Spectral gap of a quantum graph with ten vertices and 17 wires

The wires are AB, AC, BD, BH, CE, DH, EF, EH, FG, GJ, HI, IJ of length 1; AD, BE, CG, DJ, FI of length 3. The Hamiltonian is −d²/dx², with ψ continuous and outgoing slopes that add up to zero at each vertex, so λ₁ = 0. Bound the gap λ₂. How far does it rise when two vertices are merged?

Bounds are rounded outwards (lower ones down, upper ones up). Percentages and ratios come from the printed bounds.

No single cut disconnects the graph, so rearrangement compares it with a ring of the same length 27: λ₂ ≥ 4π²/729 ≥ 0.0541.

From above, take ψ linear on each wire, with A = −10, B = −9, C = −3, D = −8, E = 0, F = 10, G = 12, H = −3, I = 8, J = 10.

wire | ℓ | ∫ψ′² | ∫ψ | ∫ψ²
AB | 1 | 1 | −19/2 | 271/3
AC | 1 | 49 | −13/2 | 139/3
AD | 3 | 4/3 | −27 | 244
BD | 1 | 1 | −17/2 | 217/3
BE | 3 | 27 | −27/2 | 81
BH | 1 | 36 | −6 | 39
CE | 1 | 9 | −3/2 | 3
CG | 3 | 75 | 27/2 | 117
DH | 1 | 25 | −11/2 | 97/3
DJ | 3 | 108 | 3 | 84
EF | 1 | 100 | 5 | 100/3
EH | 1 | 9 | −3/2 | 3
FG | 1 | 4 | 11 | 364/3
FI | 3 | 4/3 | 27 | 244
GJ | 1 | 4 | 11 | 364/3
HI | 1 | 121 | 5/2 | 49/3
IJ | 1 | 4 | 9 | 244/3
all | 27 | 1727/3 | 5/2 | 1430

With its mean removed, λ₂ ≤ (1727/3)/(1430 − (5/2)²/27) = 62172/154415 ≤ 0.4027.

On all such functions, ∫ψ′² − 0.39∫ψ² has the diagonal (1.683, 2.553, 1.683, 1.627, 2.553, 1.683, 1.683, 3.48, 1.683, 1.683) and the off-diagonals −1.065 for ℓ = 1 and −0.5283 for ℓ = 3. Of its pivots 1.68, 1.88, 0.768, −0.491, 6.66, 1.51, 1.27, 4.16, 1.41, 0.163, one is negative, so these functions' gap exceeds 0.39. The rest of a general ψ vanishes at the vertices, adds its energy without a cross term, and costs at least π²/9. By Cauchy–Schwarz, 1/λ₂ ≤ 1/0.39 + 9/π², so λ₂ ≥ 0.2876. Dividing the wires into equal elements, the same two arguments give:

length | nodes | lower | upper | width/upper | time
1 | 20 | 0.338 | 0.351 | 3.7% | 2 ms
1/2 | 47 | 0.3403 | 0.3434 | 0.90% | 3 ms
1/4 | 101 | 0.34079 | 0.34153 | 0.22% | 9 ms
1/8 | 209 | 0.34088 | 0.34108 | 0.059% | 40 ms

On a wire of length ℓ, a solution of energy k² is fixed by its end values, which allows an exact count. The number of levels below k² is Σ⌊kℓ/π⌋ plus the number of negative Gaussian pivots of the vertex matrix with diagonal Σ cot kℓ and off-diagonals −1/sin kℓ.

Here every kℓ is below π, so only the pivots count.

k | pivots, A to J | count
0.58388 | 2.84, 3.20, 1.27, −1.46, 8.32, 2.45, 1.91, 6.56, 2.19, 0.00022 | 1
0.58389 | 2.84, 3.20, 1.27, −1.46, 8.32, 2.45, 1.91, 6.56, 2.19, −0.00024 | 2

The count alone gives 0.340915 ≤ λ₂ ≤ 0.340928, and its lower bound is 6.3 times the first one.

Merging is one constraint, so the new gap lies between λ₂ and λ₃. The same count gives λ₃ ≤ 0.4872, and is repeated for eight of the 45 pairs, starting where the trial ψ differs most.

merged | trial ψ at its vertices | new λ₂ ≥ | new λ₂ ≤ | change of midpoint
A with G | −10, 12 | 0.48470 | 0.48471 | +42%
B with J | −9, 10 | 0.43746 | 0.43747 | +28%
C with G | −3, 12 | 0.40571 | 0.40572 | +19%
E with G | 0, 12 | 0.39445 | 0.39446 | +16%
B with E | −9, 0 | 0.38228 | 0.38229 | +12%
B with H | −9, −3 | 0.37426 | 0.37427 | +9.8%
A with D | −10, −8 | 0.34209 | 0.34210 | +0.34%
B with D | −9, −8 | 0.34112 | 0.34113 | +0.06%

Among these, the largest rise is 42%, for A with G.